Quantum bond vibrations in an acyclic C₁₃H₁₅⁺ skeleton

In a Su–Schrieffer–Heeger model without Coulomb terms, 12 π electrons in all, each of spin ½, move on 13 carbon atoms, bonded along 1–2–3–4–5–6–7–8–9–10, 3–13, 7–11–12. The one-electron matrix h has −t on each of the 12 bonds, and each t is the coordinate of its own untruncated oscillator, with the potential (t − 1)²/κ and the quantum ω. In units of an unstrained bond's hopping, κ = 1 and ω = 0.1. Enclose the ground energy E, counted from the free oscillators' zero-point energy.

Bounds are rounded outwards (lower ones down, upper ones up), and both terms of a bond's energy are rounded so as to lower it. The tables' gaps come from the printed numbers.

At t = 1, det(x + h) = x(x⁴ + x³ − 3x² − x + 1)(x⁴ − x³ − 3x² + x + 1)(x⁴ − 5x² + 5). The occupied Hückel levels are −2.095, −1.902, −1.356, −1.176, −0.738, −0.477, which before rounding give −15.487. A Lewis structure that doubles 1–2, 3–13, 5–6, 7–8, 9–10, 11–12, at t = 2, gives E ≤ −6·3 = −18.

At any geometry the electrons' energy is at least −tr|X| − μ, with X = h − μ, and tr|X| ≤ tr(A + XA⁻¹X)/2 for every matrix A > 0. That is quadratic in the t's, so H lies above a set of softened harmonic oscillators. For μ = 0 and a diagonal A, each atom adds −A/2. A bond gains −ct², with c the mean of 1/A on its two atoms, and its ground energy is −c/(1 − κc) + (ω/2)(√(1 − κc) − 1).
A = 2.4, as in McClelland's bound, gives E ≥ −13·1.2 − 12(0.7143 + 0.0119) = −24.3144. Better, take A = 1.9 on the four atoms with one bond, 2.4 on the seven atoms with two bonds and 2.9 on the two atoms with three bonds:
three bonds of type 1–2: c = 215/456, 1 − κc = 241/456, energy −0.8922 − 0.0137
one bond of type 1–3: c = 240/551, 1 − κc = 311/551, energy −0.7718 − 0.0125
three bonds of type 2–2: c = 5/12, 1 − κc = 7/12, energy −0.7143 − 0.0119
five bonds of type 2–3: c = 265/696, 1 − κc = 431/696, energy −0.6149 − 0.0107
So E ≥ −(4·1.9 + 7·2.4 + 2·2.9)/2 − 3·0.9059 − 1·0.7843 − 3·0.7262 − 5·0.6256 = −23.9086.

From above, relaxing the bonds to t = 1 + κp, with p the bond order, moves the levels to −3.31, −3.00, −2.29, −2.10, −1.50, −1.04, at an elastic cost of 5.541. From the unrounded levels, that determinant gives E ≤ −20.929, and mixing in states with one phonon and one electron–hole pair gives E ≤ −20.976 (30 ms). The unrounded levels' HOMO–LUMO gap goes from 0.477 to 1.036. The tables give upper minus lower bound relative to the upper bound's gain over Hückel, here 5.489. The choice A = |X|, with μ at the Fermi level, makes the inequality exact at one geometry. At the relaxed one its diagonal is 1.86, 2.25, 2.54, 1.98, 2.22, 1.97, 2.46, 1.95, 2.31, 1.72, 2.26, 1.84, 1.62. The first two rows are worked above, and the last bound is a separate certificate with a full matrix A.
A | E ≥ | gap
a number | −24.3144 | 61%
by number of bonds | −23.9086 | 53%
|X| with every t ≈ 1.64 | no bound: the oscillators are unstable | undefined
|X| at the relaxed geometry | no bound: the oscillators are unstable | undefined
optimized (30 ms) | −21.200 | 4.1%

The optimized A leaves frequencies of 0.27, 0.33, 0.39, 0.46, 0.53, 0.59, 0.64, 0.69, 0.73, 0.74, 0.77, 0.78 times ω. Against the determinant it loses 0.271, 6.0% of that in the potential's minimum and 94.0% in zero-point energy, while the phonon admixture gains 0.047. Uncertified:
bonds | Hückel p | relaxed t | mean t in the lower bound
1–2 | 0.91 | 1.95 | 1.94
2–3 | 0.40 | 1.30 | 1.31
3–4 | 0.49 | 1.42 | 1.43
3–13 | 0.76 | 1.84 | 1.82
4–5 | 0.69 | 1.73 | 1.70
5–6 | 0.63 | 1.60 | 1.60
6–7 | 0.56 | 1.56 | 1.55
7–8 | 0.62 | 1.69 | 1.66
7–11 | 0.42 | 1.32 | 1.33
8–9 | 0.55 | 1.46 | 1.47
9–10 | 0.82 | 1.88 | 1.86
11–12 | 0.90 | 1.95 | 1.93

one change | range of relaxed t | E ≥, relaxed A | E ≥, optimized A | E ≤ | gap
ω = 0.03 | as above | unstable | −21.015 | −20.944 | 1.3%
ω = 0.3 | as above | unstable | −21.676 | −21.058 | 11%
ω = 0.5 | as above | unstable | −22.111 | −21.127 | 17%
ω = 1 | as above | unstable | −23.102 | −21.266 | 32%
κ = 0.1 | 1.04 to 1.09 | −16.059 | −16.058 | −16.028 | 5.5%
κ = 0.2 | 1.08 to 1.18 | −16.629 | −16.628 | −16.572 | 5.2%
κ = 0.3 | 1.11 to 1.28 | −17.200 | −17.198 | −17.117 | 5.0%
κ = 1.2 | 1.34 to 2.15 | unstable | −22.355 | −22.092 | 4.0%
κ = 1.5 | 1.40 to 2.45 | unstable | −24.107 | −23.777 | 4.0%